Glauber dynamics of the Ising antiferromagnet in a field on the rectangular lattice

Every site of the rectangular lattice (each site has 2 horizontal bonds and 2 vertical bonds) has a spin + or −. A configuration's weight has a factor 9/10 per horizontal bond with equal spins, 2/5 per vertical bond with equal spins and 3 per +. At rate 1 each site is redrawn given the rest. Bound the generator's least nonzero decay rate Δ, for all large periodic systems whose sides are multiples of 6 cells.

All bounds and ranges are rounded outwards (lower limits down, upper ones up). The percentage width comes from the printed bounds.

Dobrushin's bound. A one-site difference between two coupled copies heals at rate 1. It spreads to a neighbour no faster than its influence, the total variation by which it changes that neighbour's law. So Δ ≥ 1 − Σ influence. Throughout, outside neighbours are treated as independent, even if shared or adjacent, which only adds cases. A site's law, as one neighbour (the partner) changes, with one row for each value of its odds:
other neighbours | odds +:− without the partner | P(+) if the partner is +, − | influence (decimals rounded up)
horizontal bond:
horizontal +, vertical ++ | 54:125 | 243/868, 12/37 | 0.0444
horizontal +, vertical +− | 27:10 | 243/343, 3/4 | 57/1372
horizontal +, vertical −− | 135:8 | 243/259, 75/79 | 228/20461
horizontal −, vertical ++ | 8:15 | 12/37, 16/43 | 76/1591
horizontal −, vertical +− | 10:3 | 3/4, 100/127 | 19/508
horizontal −, vertical −− | 125:6 | 75/79, 625/652 | 475/51508
vertical bond:
horizontal ++, vertical + | 243:250 | 243/868, 243/343 | 0.4286
horizontal ++, vertical − | 243:40 | 243/343, 243/259 | 0.2298
horizontal +−, vertical + | 6:5 | 12/37, 3/4 | 63/148
horizontal +−, vertical − | 15:2 | 3/4, 75/79 | 63/316
horizontal −−, vertical + | 40:27 | 16/43, 100/127 | 2268/5461
horizontal −−, vertical − | 250:27 | 100/127, 625/652 | 0.1712
With the largest influences rounded up, 1 − (2·76/1591 + 2·0.4286) gives Δ ≥ 0.0472.

Pairs. Minus the generator is a sum H of projectors hₓ = 1 − (conditional average over site x), which commute unless adjacent, so H² ≥ H + Σ{h,h′} over bonds. Also {h,h′} ≥ −c(h + h′), with c the two sites' maximal correlation given the rest. The largest distinct values:
bond | their odds without each other | joint weights | c²
horizontal | 8:15, 8:15 | [[192,400], [400,675]] | 30400²/(592·1075·592·1075) = 5776/2531281
vertical | 243:250, 243:250 | [[59049,151875], [151875,62500]] | 0.183613
So the largest c on each bond equals the largest influence, and this gains nothing on Dobrushin.

The coefficient of h may depend on the other sites, which h leaves alone. An exact check shows {h,h′} + ah + a′h′ ≥ 0 with these a, listed by the site's odds without its partner, for partner +, −:
vertical bond: 243:250 → 0.36, 0.5; 250:27 → 0.17, 0.39; 243:40 → 0.22, 0.39; 6:5 → 0.36, 0.53; 15:2 → 0.19, 0.39; 40:27 → 0.35, 0.55
horizontal bond: 54:125 → 0.04, 0.05; 135:8 → 0.02, 0.02; 125:6 → 0.01, 0.02; 27:10 → 0.04, 0.05; 8:15 → 0.05, 0.06; 10:3 → 0.04, 0.05
Over its bonds, a site's a add up, for example, to 2·0.36 + 2·0.04 = 0.8 amid horizontal ++, vertical ++; 0.5 + 0.22 + 2·0.04 = 0.8 amid horizontal ++, vertical +−; 2·0.36 + 0.05 + 0.05 = 0.82 amid horizontal +−, vertical ++; 0.53 + 0.19 + 0.05 + 0.04 = 0.81 amid horizontal +−, vertical +−; 2·0.39 + 0.02 + 0.01 = 0.81 amid horizontal +−, vertical −−; 2·0.35 + 2·0.06 = 0.82 amid horizontal −−, vertical ++; 0.17 + 0.55 + 2·0.05 = 0.82 amid horizontal −−, vertical +−. The largest possible sum is 0.82, so Δ ≥ 0.18.

Clusters. A semidefinite program shares the products in H² among the bonds and the connected sets of k sites, so that each set's Σb{h,h′} + Σah is ≥ 0 for every boundary. Then Δ ≥ 1 − Σa, summed over the sets that contain a site.
k | shapes | boundary cases | Δ ≥ (each a constant) | Δ ≥ (each a depends on the neighbours) | unknowns in the latter | seconds
2 | 2 | 42 | 0.0474 | 0.208 | 24 | 0.04
3 | 3 | 312 | 0.162 | 0.236 | 113 | 0.6
4 | 9 | 2428 | 0.210 | 0.247 | 359 | 29
Without the positive products of non-neighbours, k = 4 gives 0.227.

Upper bound. Δ ≤ ⟨H²⟩/⟨H⟩ for any test function. Take Σεₓuₓ, with u = 1, −1 on +, − and ε alternating in sign. With dₓ = hₓuₓ, the ratio is 1 + 2Σ_bonds Re(ε*ε′)⟨dd′⟩/Σ_sites |ε|²⟨d²⟩. Each average lies between its extremes over all boundary conditions of a surrounding patch:
patch | ⟨d²⟩ | ⟨dd′⟩ horizontal | ⟨dd′⟩ vertical | Δ ≤
8 sites (0.02 s) | 0.536 to 0.827 | 0.0164 to 0.0367 | 0.185 to 0.305 | 0.513
10 sites (0.02 s) | 0.541 to 0.82 | 0.0166 to 0.036 | 0.187 to 0.299 | 0.504
14 sites (0.04 s) | 0.583 to 0.752 | 0.0183 to 0.0325 | 0.189 to 0.295 | 0.449
20 sites (0.7 s) | 0.607 to 0.747 | 0.0198 to 0.0286 | 0.2 to 0.25 | 0.412
Per cell, the last is 1 + (−2·0.0198 − 2·0.2)/(0.747). So 0.247 ≤ Δ ≤ 0.412, a width of 40% of the upper bound.